Barta's bound for the Heisenberg model on a 17-site fragment of the honeycomb lattice

For 17 spins 1/2, H = Σ Sᵢ·Sⱼ over 19 bonds: 1–2, 2–3, 3–4, 3–5, 4–6, 5–8, 6–7, 6–9, 7–10, 8–9, 8–11, 9–12, 10–13, 11–14, 12–13, 12–15, 14–15, 14–17, 16–17. Bound the lowest energy E with total Sᶻ = 1/2, and the step from E to the lowest energy with Sᶻ = 3/2.

Bounds are rounded outwards (lower ones down, upper ones up) unless marked “about”. Errors and the step's range come from the printed bounds.

Rotating the sublattice {1,3,6,8,10,12,14,16} by π about z (Marshall) makes every exchange element −1/2, so E ≥ min Hψ/ψ for any ψ > 0 on the 24,310 configurations with 8 spins down. By Lieb–Mattis the ground state has spin (9 − 8)/2 = 1/2, so E is its energy. If a counts antiparallel bonds, ψ = 1 has Hψ/ψ = 4.75 − a. As a is at most 19 and averages 19×2×8×9/(17×16) = 171/17, −14.25 ≤ E ≤ −5.308.

Take ψ = tᵃ with t = 1.35. Exchanging an antiparallel bond's spins adds −½t^(the change in a) to the diagonal energy. The worst configuration at each a:
a | configurations | down spins of the worst | Hψ/ψ
19 | 1 | {1,3,6,8,10,12,14,16} | −4.75 − ½(2t⁻¹ + 2t⁻² + 12t⁻³ + 3t⁻⁴) ≥ −8.930
18 | 2 | {2,3,6,8,10,12,14,16} | −4.25 − ½(t + 3t⁻¹ + 2t⁻² + 9t⁻³ + 3t⁻⁴) ≥ −8.866
17 | 18 | {2,3,6,8,10,12,14,17} | −3.75 − ½(2t + 4t⁻¹ + 2t⁻² + 6t⁻³ + 3t⁻⁴) ≥ −8.802
16 | 93 | {2,4,7,8,9,13,15,17} | −3.25 − ½(2t + 6t⁻¹ + 4t⁻² + 4t⁻³) ≥ −8.733
15 | 275 | {1,3,6,8,9,10,14,16} | −2.75 − ½(t⁴ + 1 + 7t⁻¹ + t⁻² + 5t⁻³) ≥ −8.794
14 | 833 | {2,3,8,9,10,12,14,16} | −2.25 − ½(t⁴ + 2t + 1 + 6t⁻¹ + t⁻² + 3t⁻³) ≥ −8.867
13 | 1853 | {2,3,6,9,10,12,14,17} | −1.75 − ½(t⁴ + 4t + 6t⁻¹ + 2t⁻²) ≥ −8.882
12 | 2980 | {2,4,8…12,16} | −1.25 − ½(2t³ + t² + 2t + 1 + 5t⁻¹ + t⁻²) ≥ −8.598
11 | 4138 | {2,3,8…12,16} | −0.75 − ½(t⁴ + t³ + 5t + 1 + 2t⁻¹ + t⁻²) ≥ −8.532
10 | 4489 | {1,3,4,8,10,11,13,16} | −0.25 − ½(3t³ + 2t² + t + 4t⁻¹) ≥ −7.920
9 | 3832 | {1,4,6,8,9,10,11,16} | 0.25 − ½(t⁴ + 3t³ + 3t + 1 + t⁻²) ≥ −7.901
8 | 2998 | {2,3,4,10,11,13,14,17} | 0.75 − ½(5t³ + t² + 2t) ≥ −7.663
7 | 1757 | {2,3,4,6,7,11,14,15} | 1.25 − ½(t⁴ + 4t³ + t² + t) ≥ −6.918
6 | 735 | {1,2,6…11} | 1.75 − ½(t⁴ + 4t³ + t²) ≥ −5.743
5 | 239 | {1,2,3,4,6,9,12,15} | 2.25 − ½(t⁴ + 4t³) ≥ −4.332
4 | 60 | {1,2,6,7,9,10,12,13} | 2.75 − ½(t⁴ + 3t³) ≥ −2.602
3 | 7 | {1…6,8,9} | 3.25 − ½(t⁴ + 2t³) ≥ −0.872
So E ≥ −8.930. Raising t worsens the row a = 13, and lowering it a = 19. Numerically, those values of a hold 15% and 6.1% of the true state's weight.

For comparison, H is the sum of the stars of 1, 2 and 3 bonds around {1,3,6,8,10,12,14,16}, with the minima −(1 + 2)/4, −(2 + 2)/4 and −(3 + 2)/4, so E ≥ −2×0.75 − 1 − 5×1.25 = −8.75.

The eigenvector certifies −7.91565 ≤ E ≤ −7.91564. Barta's and Rayleigh's bounds, each optimized, with parameters counted after symmetry and errors relative to that upper end:
  tᵃ (1 parameter): −8.899 (12%) and −7.437 (6.0%)
  a factor per bond and site (19 parameters, 0.1 s): −8.529 (7.7%) and −7.681 (3.0%)
  + pairs at distance 2 (34 parameters, 0.7 s): −8.421 (6.4%) and −7.784 (1.7%)
  + all pairs (72 parameters, 4 s): −8.191 (3.5%) and −7.873 (0.54%)
Rayleigh's best t is about 1.596, and at its unrounded value Barta's bound is about −12.3.

With 7 spins down, such functions give [−7.741, −7.335]. So by them alone the step lies between −7.741 + 7.873 = 0.132 and −7.335 + 8.191 = 0.856. That sector's eigenvector certifies [−7.38228, −7.38227], and the two eigenvectors narrow the difference to [0.53336, 0.53338].